# Squares that vanish on the high-spin state: the three half-filled orbitals of CoO, taken as a quartet

CoO. It lies along z. Bond lengths in Å: Co–O 1.60. We keep 3 electrons in 3 localized ROHF/def2-TZVP orbitals of the quartet, and freeze the other 32. Half filled in the mean field: 1 = dxy(Co), 2 = dyz(Co), 3 = d′(Co).

H = Σ h_pq E_pq + ½ Σ (pq|rs) (E_pq E_rs − δ_qr E_ps), where E_pq = a†_p↑ a_q↑ + a†_p↓ a_q↓. It is defined by these rounded integrals, in millihartree, with h_pq = h_qp and (pq|rs) = (qp|rs) = (rs|pq). Any others are zero.
h11 = −2348, h22 = −2283, h33 = −2192
(11|11) = 977, (11|22) = 871, (11|33) = 825, (22|22) = 913, (22|33) = 808, (33|33) = 827
(12|12) = 36, (13|13) = 36, (23|23) = 30

Proved bounds are rounded outwards. Means, estimates and other approximate numbers below are rounded one at a time, so a list of them can miss its exact total in the last digit, and one that shows as zero may just be small.

The determinant |↑↑↑⟩, with every spin up, is the only one with its spin, so it is an exact eigenstate. Its energy is E₀ = −2348 − 2283 − 2192 + 871 + 825 + 808 − 36 − 36 − 30 = −4421. Is it the lowest state of 3 electrons, and by how much? The aim is to decide that by writing H − E₀ as a sum of squares |A|² = A†A with nothing left over.

Diagonalizing in floating point finds no lower state, so try to prove that there is none.

## Which squares can appear

The squares must add up to zero in this state, so each A must annihilate it. Write E12 for E_pq with p = 1 and q = 2, n1 = E11 and T12 = E12 + E21. The state has no singlet pair to remove and no room to add one, so P_pp = a_p↓ a_p↑ and P_pq = a_q↓ a_p↑ + a_p↓ a_q↑ annihilate it, and so do their adjoints. No electron can move either, so E_pq − δ_pq annihilates it too. Operators that remove a triplet pair don't, so the repulsion of triplet pairs has to be disposed of in some other way. Between the pairs pq and rs it is (pr|qs) − (ps|qr), with the lower triangle
12: 835
13: 0, 789
23: 0, 0, 778

## Cancelling the triplet repulsion

Each electron has two partners, so for any symmetric matrix λ we may subtract λ(1) + λ(2) from the repulsion of every pair if we add 2 λ to h. With three orbitals, λ has just as many elements as the triplet matrix, and cancels it exactly. The diagonal needs λ_pp + λ_qq = (pp|qq) − (pq|pq), and the rest λ_pq = (pq|rr) − (pr|rq), where r is the third orbital:
λ11 = 423, λ22 = 412, λ33 = 366

What remains is H − E₀ = Σ M_xy P_x†P_y + f. Between the pairs pq and rs, M is half of (pr|qs) + (ps|qr) for the shifted repulsion:
P11: 131
P22: 36, 89
P33: 36, 30, 95
P12: 0, 0, 0, 36
P13: 0, 0, 0, 0, 36
P23: 0, 0, 0, 0, 0, 30
The one-electron part f vanishes in the high-spin state. With its highest level taken as zero, it is
f = 44 − 43 n1 − n3

## Paying for the one-electron part

Let N_s = Σ |P_pp|² + ½ Σ_{p<q} |P_pq|² count the singlet pairs. It equals (3.75 − S(S + 1))/2 for total spin S, and so does the same sum for the adjoints. Call the margin of a matrix the largest γ for which its quadratic form is still a sum of squares after subtracting γ N_s. It is the lowest eigenvalue between normalized pairs, which we round down and check exactly. M has the margin 60, but f favours pairing the electrons in its lowest eigenvectors, and has to be paid for first.

The squares of the adjoints supply one-electron terms. For different p, q and r,
P_pp P_pp† − P_pp† P_pp = 1 − n_p
P_pq P_pq† − P_pq† P_pq = 2 − n_p − n_q
P_pq P_pp† − P_pp† P_pq = −E_pq
P_rq P_rp† − P_rp† P_rq = −E_pq
So look for a symmetric Q with Σ Q_xy (P_y P_x† − P_x† P_y) = f, up to a multiple of the fixed number of electrons. Then what remains is Σ Q_xy P_y P_x† + Σ (M − Q)_xy P_x†P_y. The simplest solution pays for each level with its own P_pp, and for each hop with the P_pp of the lower of its two orbitals:
Q(P11, P11) = 43, Q(P33, P33) = 1
Q has the margin 0 and M − Q has 50.9, so H − E₀ ≥ 50.9 N_s.

There are more unknowns than equations, so the other pairs can share the load. A numerical search for the largest total margin reaches about 60.0 (computed, not proved), and its rounded Q is
Q(P11, P11) = 38, Q(P22, P22) = 1, Q(P12, P12) = 4, Q(P13, P13) = 6, Q(P11, P22) = 6, Q(P11, P33) = 3
Q has the margin −0.6 and M − Q has 60, so H − E₀ ≥ 59.4 N_s.

## Result

So it is proved that the multiplet with S = 3/2 is the only ground state of this Hamiltonian, as Hund's first rule would suggest, with the energy −4421 exactly, and that every other spin lies above it by at least the amount in the table. Only these orbitals take part, and they were optimized for one spin, so this doesn't settle the molecule's own spin.
The last column comes from diagonalizing in floating point, and isn't part of the proof.

| S | N_s | lower bound on its energy minus E₀ | computed |
| --- | --- | --- | --- |
| 1/2 | 1.5 | 89.1 | 96.0 |

# The same method for the three half-filled orbitals of CoO with its Co–O bond stretched to 2.25 Å, taken as a quartet

CoO, with its Co–O bond stretched from 1.60 to 2.25 Å. It lies along z. We keep 3 electrons in 3 localized ROHF/def2-TZVP orbitals of the quartet, and freeze the other 32. Half filled in the mean field: 1 = dxy(Co), 2 = dyz(Co), 3 = d′(Co).

H = Σ h_pq E_pq + ½ Σ (pq|rs) (E_pq E_rs − δ_qr E_ps), where E_pq = a†_p↑ a_q↑ + a†_p↓ a_q↓. It is defined by these rounded integrals, in millihartree, with h_pq = h_qp and (pq|rs) = (qp|rs) = (rs|pq). Any others are zero.
h11 = −2513, h22 = −2514, h33 = −2503
(11|11) = 988, (11|22) = 912, (11|33) = 906, (22|22) = 990, (22|33) = 909, (33|33) = 979
(12|12) = 38, (13|13) = 38, (23|23) = 38

The determinant |↑↑↑⟩, with every spin up, is the only one with its spin, so it is an exact eigenstate. Its energy is E₀ = −2513 − 2514 − 2503 + 912 + 906 + 909 − 38 − 38 − 38 = −4917. Is it the lowest state of 3 electrons, and by how much? The aim is to decide that by writing H − E₀ as a sum of squares |A|² = A†A with nothing left over.

Diagonalizing in floating point finds no lower state, so try to prove that there is none.

## Which squares can appear

The state has no singlet pair to remove and no room to add one, so P_pp = a_p↓ a_p↑ and P_pq = a_q↓ a_p↑ + a_p↓ a_q↑ annihilate it, and so do their adjoints. Operators that remove a triplet pair don't, so the repulsion of triplet pairs has to be disposed of in some other way. Between the pairs pq and rs it is (pr|qs) − (ps|qr), with the lower triangle
12: 874
13: 0, 868
23: 0, 0, 871

## Cancelling the triplet repulsion

Each electron has two partners, so for any symmetric matrix λ we may subtract λ(1) + λ(2) from the repulsion of every pair if we add 2 λ to h. The diagonal needs λ_pp + λ_qq = (pp|qq) − (pq|pq), and the rest λ_pq = (pq|rr) − (pr|rq), where r is the third orbital:
λ11 = 435.5, λ22 = 438.5, λ33 = 432.5

What remains is H − E₀ = Σ M_xy P_x†P_y + f. Between the pairs pq and rs, M is half of (pr|qs) + (ps|qr) for the shifted repulsion:
P11: 117
P22: 38, 113
P33: 38, 38, 114
P12: 0, 0, 0, 38
P13: 0, 0, 0, 0, 38
P23: 0, 0, 0, 0, 0, 38
The one-electron part f vanishes in the high-spin state. With its highest level taken as zero, it is
f = 6 − 5 n1 − n3

## Paying for the one-electron part

Let N_s = Σ |P_pp|² + ½ Σ_{p<q} |P_pq|² count the singlet pairs. It equals (3.75 − S(S + 1))/2 for total spin S, and so does the same sum for the adjoints. M has the margin 75.4, but f favours pairing the electrons in its lowest eigenvectors, and has to be paid for first.

The simplest solution pays for each level with its own P_pp, and for each hop with the P_pp of the lower of its two orbitals:
Q(P11, P11) = 5, Q(P33, P33) = 1
Q has the margin 0 and M − Q has 74.3, so H − E₀ ≥ 74.3 N_s.

A numerical search for the largest total margin reaches about 75.4 (computed, not proved), and its rounded Q gains only 0.4 over the simplest solution, so we keep the simplest one.

## Result

So it is proved that the multiplet with S = 3/2 is the only ground state of this Hamiltonian, as Hund's first rule would suggest, with the energy −4917 exactly, and that every other spin lies above it by at least the amount in the table. Only these orbitals take part, and they were optimized for one spin, so this doesn't settle the molecule's own spin.
The last column comes from diagonalizing in floating point, and isn't part of the proof.

| S | N_s | lower bound on its energy minus E₀ | computed |
| --- | --- | --- | --- |
| 1/2 | 1.5 | 111.45 | 113.5 |

# The same method for the three half-filled orbitals of CoO with its Co–O bond stretched to 3.95 Å, taken as a quartet

CoO, with its Co–O bond stretched from 1.60 to 3.95 Å. It lies along z. We keep 3 electrons in 3 localized ROHF/def2-TZVP orbitals of the quartet, and freeze the other 32. Half filled in the mean field: 1 = dxy(Co), 2 = dyz(Co), 3 = d′(Co).

H = Σ h_pq E_pq + ½ Σ (pq|rs) (E_pq E_rs − δ_qr E_ps), where E_pq = a†_p↑ a_q↑ + a†_p↓ a_q↓. It is defined by these rounded integrals, in millihartree, with h_pq = h_qp and (pq|rs) = (qp|rs) = (rs|pq). Any others are zero.
h11 = −2486, h22 = −2486, h33 = −2486
(11|11) = 988, (11|22) = 911, (11|33) = 911, (22|22) = 988, (22|33) = 911, (33|33) = 988
(12|12) = 38, (13|13) = 38, (23|23) = 38

The determinant |↑↑↑⟩, with every spin up, is the only one with its spin, so it is an exact eigenstate. Its energy is E₀ = −2486 − 2486 − 2486 + 911 + 911 + 911 − 38 − 38 − 38 = −4839. Is it the lowest state of 3 electrons, and by how much? The aim is to decide that by writing H − E₀ as a sum of squares |A|² = A†A with nothing left over.

Diagonalizing in floating point finds no lower state, so try to prove that there is none.

## Which squares can appear

The state has no singlet pair to remove and no room to add one, so P_pp = a_p↓ a_p↑ and P_pq = a_q↓ a_p↑ + a_p↓ a_q↑ annihilate it, and so do their adjoints. Operators that remove a triplet pair don't, so the repulsion of triplet pairs has to be disposed of in some other way. Between the pairs pq and rs it is (pr|qs) − (ps|qr), with the lower triangle
12: 873
13: 0, 873
23: 0, 0, 873

## Cancelling the triplet repulsion

Each electron has two partners, so for any symmetric matrix λ we may subtract λ(1) + λ(2) from the repulsion of every pair if we add 2 λ to h. The diagonal needs λ_pp + λ_qq = (pp|qq) − (pq|pq), and the rest λ_pq = (pq|rr) − (pr|rq), where r is the third orbital:
λ11 = 436.5, λ22 = 436.5, λ33 = 436.5

What remains is H − E₀ = Σ M_xy P_x†P_y + f. Between the pairs pq and rs, M is half of (pr|qs) + (ps|qr) for the shifted repulsion:
P11: 115
P22: 38, 115
P33: 38, 38, 115
P12: 0, 0, 0, 38
P13: 0, 0, 0, 0, 38
P23: 0, 0, 0, 0, 0, 38
The one-electron part f vanishes in the high-spin state. With its highest level taken as zero, it is
f = 0

## The margin

Let N_s = Σ |P_pp|² + ½ Σ_{p<q} |P_pq|² count the singlet pairs. It equals (3.75 − S(S + 1))/2 for total spin S, and so does the same sum for the adjoints. M has the margin 76.

## Result

So it is proved that the multiplet with S = 3/2 is the only ground state of this Hamiltonian, as Hund's first rule would suggest, with the energy −4839 exactly, and that every other spin lies above it by at least the amount in the table. Only these orbitals take part, and they were optimized for one spin, so this doesn't settle the molecule's own spin.
The last column comes from diagonalizing in floating point, and isn't part of the proof.

| S | N_s | lower bound on its energy minus E₀ | computed |
| --- | --- | --- | --- |
| 1/2 | 1.5 | 114 | 114.0 |

# The same method for the four half-filled orbitals of Fe(CN)H₂⁻, taken as a quintet

Fe(CN)H₂⁻, trigonal planar at the metal. It lies in the yz plane. Bond lengths in Å: C–N 1.17. We keep 4 electrons in 4 localized ROHF/def2-SVP orbitals of the quintet, and freeze the other 38. Half filled in the mean field: 1 = dxy(Fe), 2 = dx²−y²(Fe), 3 = dyz(Fe), 4 = dz²(Fe). Only the repulsion integrals that round to at least 3 millihartree in size are kept, and the mean field of the others is included in h.

H = Σ h_pq E_pq + ½ Σ (pq|rs) (E_pq E_rs − δ_qr E_ps), where E_pq = a†_p↑ a_q↑ + a†_p↓ a_q↓. It is defined by these rounded integrals, in millihartree, with h_pq = h_qp and (pq|rs) = (qp|rs) = (rs|pq). Any others are zero.
h11 = −2904, h22 = −2852, h33 = −2782, h44 = −2759, h24 = −12
(11|11) = 931, (11|22) = 870, (11|33) = 826, (11|44) = 826, (22|22) = 891, (22|33) = 814, (22|44) = 809, (33|33) = 861, (33|44) = 818, (44|44) = 882
(12|12) = 20, (13|13) = 34, (14|14) = 39, (23|23) = 31, (24|24) = 39, (34|34) = 26
(11|24) = −8, (33|24) = 17
(12|14) = 3, (23|34) = −9

The determinant |↑↑↑↑⟩, with every spin up, is the only one with its spin, so it is an exact eigenstate. Its energy is E₀ = −2904 − 2852 − 2782 − 2759 + 870 + 826 + 826 + 814 + 809 + 818 − 20 − 34 − 39 − 31 − 39 − 26 = −6523. Is it the lowest state of 4 electrons, and by how much? The aim is to decide that by writing H − E₀ as a sum of squares |A|² = A†A with nothing left over.

Diagonalizing in floating point finds no lower state, so try to prove that there is none.

## Which squares can appear

The state has no singlet pair to remove and no room to add one, so P_pp = a_p↓ a_p↑ and P_pq = a_q↓ a_p↑ + a_p↓ a_q↑ annihilate it, and so do their adjoints. Operators that remove a triplet pair don't, so the repulsion of triplet pairs has to be disposed of in some other way. Between the pairs pq and rs it is (pr|qs) − (ps|qr), with the lower triangle
12: 850
13: 0, 792
14: −11, 0, 787
23: 0, 0, 0, 783
24: 0, 0, 0, 0, 770
34: 0, 0, 0, −26, 0, 792

## Cancelling the triplet repulsion

Each electron has three partners, so for any symmetric matrix λ we may subtract λ(1) + λ(2) from the repulsion of every pair if we add 3 λ to h. The least-squares choice is λ = (v − tr v/6)/2, where v_pq = Σ_r ((pq|rr) − (pr|rq)) is the mean field. Rounded, it is
λ11 = 419, λ22 = 406, λ33 = 388, λ44 = 379, λ24 = 8

That leaves a much smaller triplet repulsion w,
12: 25
13: 0, −15
14: −19, 0, −11
23: 0, 0, 0, −11
24: 0, 0, 0, 0, −15
34: 0, 0, 0, −18, 0, 25
Take w_pq,rs to be antisymmetric in p, q and in r, s. Up to one-electron terms, this repulsion is ¼ Σ w_pq,rs (E_rp − δ_rp)†(E_qs − δ_qs), summed over all four indices, which is a quadratic form in operators that annihilate the state. Its lowest eigenvalue is at least −9.2, so it becomes a sum of squares when 9.2 Σ |E_pq − δ_pq|² is added. That sum is four times the number of singlet pairs, so 36.8 comes off the energy of every singlet pair. The one-electron terms, ¾ Σ w_pr,qr E_pq, are −0.75 n1 − 0.75 n2 − 0.75 n3 − 0.75 n4 − 0.75 T24, and they join h.

What remains is H − E₀ ≥ Σ M_xy P_x†P_y + f. Between the pairs pq and rs, M is half of (pr|qs) + (ps|qr) for the shifted repulsion, less 36.8 on the diagonal for each P_pp and 18.4 for each P_pq, as those have the squared norm 2:
P11: 56.2
P22: 20, 42.2
P33: 34, 31, 48.2
P44: 39, 39, 26, 87.2
P12: 0, 0, 0, 0, 14.1
P13: 0, 0, 0, 0, 0, 8.1
P14: 0, 0, 0, 0, −6.5, 0, 15.1
P23: 0, 0, 0, 0, 0, 0, 0, 7.1
P24: 3, −8, −9, −8, 0, 0, 0, 0, 13.1
P34: 0, 0, 0, 0, 0, 0, 0, 0, 0, 20.1
The one-electron part f vanishes in the high-spin state. With its highest level taken as zero, it is
f = 49 − 29 n1 − 16 n2 − 4 n4 + 11.25 T24

## Paying for the one-electron part

Let N_s = Σ |P_pp|² + ½ Σ_{p<q} |P_pq|² count the singlet pairs. It equals (6 − S(S + 1))/2 for total spin S, and so does the same sum for the adjoints. M has the margin 4.1, but f favours pairing the electrons in its lowest eigenvectors, and has to be paid for first.

The simplest solution pays for each level with its own P_pp, and for each hop with the P_pp of the lower of its two orbitals:
Q(P11, P11) = 29, Q(P22, P22) = 16, Q(P44, P44) = 4, Q(P22, P24) = −11.25
Q has the margin −9.9 and M − Q has −12.5, so H − E₀ ≥ −22.4 N_s.

A numerical search for the largest total margin reaches about 4.2 (computed, not proved), and its rounded Q is
Q(P11, P11) = 12, Q(P22, P22) = 7, Q(P33, P33) = 1, Q(P44, P44) = 1, Q(P12, P12) = 12, Q(P13, P13) = 3, Q(P14, P14) = 6, Q(P24, P24) = 1, Q(P11, P22) = −8, Q(P11, P24) = 4, Q(P22, P24) = −3.25, Q(P12, P14) = −8
Q has the margin −0.9 and M − Q has 3.2, so H − E₀ ≥ 2.3 N_s.

## Result

So it is proved that the multiplet with S = 2 is the only ground state of this Hamiltonian, as Hund's first rule would suggest, with the energy −6523 exactly, and that every other spin lies above it by at least the amount in the table. Only these orbitals take part, and they were optimized for one spin, so this doesn't settle the molecule's own spin.
The last column comes from diagonalizing in floating point, and isn't part of the proof.

| S | N_s | lower bound on its energy minus E₀ | computed |
| --- | --- | --- | --- |
| 1 | 2 | 4.6 | 104.9 |
| 0 | 3 | 6.9 | 150.2 |